25 particles with the Coulomb repulsion 1/r in a periodic 2D cell

25 identical classical particles lie in a periodic cell of area 25, which is a 1 : 2 rectangle. They and their images interact by v(r) = 1/r, in a uniform neutralizing background. Enclose e₀, the least value of the energy per particle e.

Bounds, including those on the frustration, are rounded outwards (lower ones down, upper ones up) after allowing for numerical error, which can move even a round value. Gaps come from the printed bounds.

The edges are 3.536, 7.071, and the wave exp(2πik·x) with indices (n₁ n₂) has k² = q/50, where q = 4n₁² + n₂². Take Ewald's split v = s + w with s = erfc(√π r)/r, and let a hat denote the Fourier transform. Then e = b + ½ Σ s(r) + ½ Σ m ŵ(k). The first sum is over a particle's partners and images, averaged over particles, and the second over k ≠ 0, with m = |Σ exp(2πik·x)|²/625. The constant is b = [−ŝ(0) − w(0)]/2 = −2. Both sums are nonnegative, so e₀ ≥ −2.0001.

A Bravais lattice fits if its reciprocal basis has integer indices with determinant ±25. The best found are:
basis | q | first three r (partners) | ½ Σ s | ½ Σ m ŵ | e, at most
(3 −4) (1 7) | 52, 53 | 1.02 (2), 1.03 (2), 1.208 (2) | 0.022004 | 0.022004 | −1.9559
(2 −5) (3 5) | 41, 61 | 0.906 (2), 1.105 (2), 1.414 (2) | 0.03122 | 0.03122 | −1.9375
(1 6) (4 −1) | 40, 65 | 0.894 (2), 1.14 (2), 1.304 (2) | 0.03253 | 0.03253 | −1.9349
(3 −1) (1 8) | 37, 68 | 0.86 (2), 1.166 (2), 1.393 (2) | 0.03954 | 0.03954 | −1.9209
None of 304 numerical descents beats the first.

Following Delsarte and Yudin, move a function g(x) = Σ g_k cos(2πk·x)/25 from the first sum to the second. Both stay nonnegative if g lies below s summed over images and g_k ≥ −ŵ(k), and the bound rises by [g₀ − g(0)]/2. Linear programs find g, and Taylor bounds on boxes prove the inequality. Gaps are relative to the 0.0441 between b and the upper bound. Unused waves have g_k = 0, so their ½ Σ m ŵ is dropped, which is listed for the best trial on the same scale. The relaxed (dual) optimum can give an unused wave an impossible m ≤ −0.002, and the first with k² < 5.5 is named.
q up to | waves | lower bound | gap | dropped | violated | seconds
16 | 24 | −1.9954 | 90% | 50% | m(2 1) = −0.20 | 0.1
32 | 50 | −1.9823 | 60% | 50% | m(0 6) = −0.27 | 0.3
53 | 88 | −1.9732 | 39% | 4.7% | m(2 8) = −0.21 | 0.5
109 | 174 | −1.9598 | 8.8% | under 0.1% | m(2 10) = −0.33 | 0.5
164 | 264 | −1.9589 | 6.8% | under 0.1% | m(6 5) = −0.067 | 1.1
245 | 388 | −1.9589 | 6.8% | under 0.1% | m(8 1) = −0.10 | 0.7
So −1.9589 ≤ e₀ ≤ −1.9559.

Some waves of the best certificate, with m averaged over those related by symmetry (uncertified; 0 means zero within the solvers' tolerance):
indices | number | q | k | ŵ | ŵ + g_k | m, relaxed | m, trial
(0 1) | 2 | 1 | 0.141 | 5.11 | 5.15 | 0 | 0
(0 2) | 2 | 4 | 0.283 | 1.69 | 1.71 | 0 | 0
(1 0) | 2 | 4 | 0.283 | 1.69 | 1.71 | 0 | 0
(1 6) | 4 | 40 | 0.894 | 0.0279 | 0.0103 | 0 | 0
(3 2) | 4 | 40 | 0.894 | 0.0279 | 0.00776 | 0 | 0
(2 5) | 4 | 41 | 0.906 | 0.0256 | 0.00793 | 0 | 0
(3 3) | 4 | 45 | 0.949 | 0.0183 | 0.0025 | 0 | 0
(0 7) | 2 | 49 | 0.990 | 0.0132 | 0.0023 | 0 | 0
(2 6) | 4 | 52 | 1.020 | 0.0104 | 0 | 0.25 | 0
(3 4) | 4 | 52 | 1.020 | 0.0104 | 0 | 0.31 | 0.50
(1 7) | 4 | 53 | 1.030 | 0.00958 | 0 | 0.13 | 0.50
(3 5) | 4 | 61 | 1.105 | 0.00510 | 0 | 0.12 | 0
(0 8) | 2 | 64 | 1.131 | 0.00404 | 0 | 0.35 | 0
(4 0) | 2 | 64 | 1.131 | 0.00404 | 0 | 0.15 | 0
(2 7) | 4 | 65 | 1.140 | 0.00374 | 0 | 0.19 | 0
(4 1) | 4 | 65 | 1.140 | 0.00374 | 0 | 0.24 | 0
(1 8) | 4 | 68 | 1.166 | 0.00297 | 0.00019 | 0 | 0
(4 2) | 4 | 68 | 1.166 | 0.00297 | 0 | 0.049 | 0
(3 6) | 4 | 72 | 1.200 | 0.00219 | 0.0010 | 0 | 0
(4 3) | 4 | 73 | 1.208 | 0.00203 | 0.00023 | 0 | 0.50
(2 11) | 4 | 137 | 1.655 | 2.02×10⁻⁵ | 0.00048 | 0 | 0.50
Over all waves, and from unrounded values, the trial's ½ Σ (ŵ + g_k) m is 26% of the gap, with 17% from (2 11), and its pairs' s − g is the rest.

The infinite triangular crystal has e = −1.96052. This cell provably frustrates it, by between 0.0016 and 0.0047 per particle.